A metal ion with 5 nuclei, in a field

An electron spin 1/2 has H = 100 Sᶻ + Σ A S·I (model values, MHz) with 1 × ⁵⁹Co (I = 7/2, A = 24), 1 × ³¹P (I = 1/2, A = 12), 2 × ¹⁹F (I = 1/2, A = 4) and 1 × ¹⁴N (I = 1, A = 1). Bound the lowest energy E at M = Sᶻ + Σ Iᶻ = −5/2, −1/2 and 7/2.

Bounds are rounded outwards (lower ones down, upper ones up), and the pieces' minima and the coefficients in Hψ/ψ are rounded down. Gains and percentages come from the printed bounds.

A star of bonds has no sign problem, so by Perron–Frobenius each group's total spin K is maximal in the lowest state, K = (7/2, 1/2, 1, 1). Give each a piece A S·K + βSᶻ − μm, with m = Sᶻ + Kᶻ. These sum to H − μM if Σβ = 100 + 3μ, and then E ≥ μM + the sum of their minima. Their lower Breit–Rabi levels are −A/4 − μm − ½√(A²(K+½)² + 2Aβm + β²), or AK/2 ± β/2 − μm in the stretched states m = ±(K+½). With μ = 0, β = (62, 26, 10, 2) gives E ≥ −80.142 − 17.318 − 7.634 − 1.687 = −106.781 at every M.

Barta's bound is E ≥ min Hψ/ψ for any ψ > 0, with the off-diagonal elements made negative. View a group as 2K qubits with n up, and take ψ = Π zⁿ. To the diagonal energy, flip-flops add −Σ|A|z(2K − n)/2 with the electron up, and −Σ|A|n/(2z) with it down.

M = −5/2. The basis state Sᶻ = −1/2, Kᶻ = (1/2, −1/2, −1, −1) gives E ≤ −(100 + 24×1/2 − 12×1/2 − 4×1 − 1×1)/2 = −50.5. With μ = −8 the minima are:
  A = 24, β = 76.5, at m = −1: −6 − 8 − ½√(96² − 3672 + 76.5²) ≥ −67.377
  A = 12, β = 9.1, at m = 0: −3 − ½√(12² + 9.1²) ≥ −10.531
  A = 4, β = −2.7, at m = −1/2: −1 − 4 − ½√(6² + 10.8 + 2.7²) ≥ −8.678
  A = 1, β = −6.9, at m = −3/2 (stretched): 0.5 + 3.45 − 12 ≥ −8.050
So E ≥ −67.377 − 10.531 − 8.678 − 8.050 + 20 = −74.636. With z = (1.14, 0.363, 0.0974, 1), Hψ/ψ is at least:
  electron up, Σn = 3: −96.828 + 25.68n₁ + 8.178n₂ + 2.194n₃ + n₄, least at (0, 0, 1, 2): −92.634
  electron down, Σn = 4: −2.5 − 22.527n₁ − 22.529n₂ − 22.534n₃ − n₄, least at (1, 1, 2, 0): −92.624
So E ≥ −92.634 by Barta. Diagonalizing 31 states certifies [−72.4336, −72.4335], with ⟨Kᶻ⟩ ≈ (0.18, −0.37, −0.98, −1.00).

M = −1/2. The basis state Sᶻ = −1/2, Kᶻ = (5/2, −1/2, −1, −1) gives E ≤ −(100 + 24×5/2 − 12×1/2 − 4×1 − 1×1)/2 = −74.5. With μ = −6.3 the minima are:
  A = 24, β = 74.1, at m = 1: −6 + 6.3 − ½√(96² + 3556.8 + 74.1²) ≥ −67.272
  A = 12, β = 12.6, at m = 0: −3 − ½√(12² + 12.6²) ≥ −11.700
  A = 4, β = −0.4, at m = −3/2 (stretched): 2 + 0.2 − 9.45 ≥ −7.250
  A = 1, β = −5.2, at m = −3/2 (stretched): 0.5 + 2.6 − 9.45 ≥ −6.350
So E ≥ −67.272 − 11.700 − 7.250 − 6.350 + 3.15 = −89.422. With z = (1.6, 1, 1, 1), Hψ/ψ is at least:
  electron up, Σn = 5: −142.9 + 31.2n₁ + 12n₂ + 4n₃ + n₄, least at (0, 1, 2, 2): −120.9
  electron down, Σn = 6: −2.5 − 19.5n₁ − 12n₂ − 4n₃ − n₄, least at (6, 0, 0, 0): −119.5
So E ≥ −120.9 by Barta. Diagonalizing 36 states certifies [−87.0633, −87.0632], with ⟨Kᶻ⟩ ≈ (2.17, −0.28, −0.98, −1.00).

M = 7/2. The basis state Sᶻ = −1/2, Kᶻ = (7/2, 1/2, 1, −1) gives E ≤ −(100 + 24×7/2 + 12×1/2 + 4×1 − 1×1)/2 = −96.5. With μ = −1 the minima are:
  A = 24, β = 61, at m = 3: −6 + 3 − ½√(96² + 8784 + 61²) ≥ −76.691
  A = 12, β = 25, at m = 0: −3 − ½√(12² + 25²) ≥ −16.866
  A = 4, β = 10, at m = 1/2: −1 + 0.5 − ½√(6² + 40 + 10²) ≥ −7.134
  A = 1, β = 1, at m = −3/2 (stretched): 0.5 − 0.5 − 1.5 ≥ −1.500
So E ≥ −76.691 − 16.866 − 7.134 − 1.500 − 3.5 = −105.691. With z = (4.89, 10.8, 34.3, 1), Hψ/ψ is at least:
  electron up, Σn = 9: −611.26 + 70.68n₁ + 70.8n₂ + 70.6n₃ + n₄, least at (5, 0, 2, 2): −114.66
  electron down, Σn = 10: −2.5 − 14.454n₁ − 6.556n₂ − 2.059n₃ − n₄, least at (7, 1, 2, 0): −114.352
So E ≥ −114.66 by Barta. Diagonalizing 23 states certifies [−102.1313, −102.1312], with ⟨Kᶻ⟩ ≈ (3.47, 0.50, 1.00, −1.00).

Each bound's distance from the upper end of E's enclosure, relative to that end's gain below the basis state. The last two bounds optimize a log ψ that is quadratic in the n's:
M | gain | pieces | Barta | quadratic, lower | quadratic, upper
−5/2 | 21.9335 | 10% | 92% | −72.4346 (<0.01%) | −72.4335 (<0.01%)
−1/2 | 12.5632 | 19% | 269% | −87.074 (0.086%) | −87.0627 (<0.01%)
7/2 | 5.6312 | 63% | 222% | −102.1313 (<0.01%) | −102.1312 (<0.01%)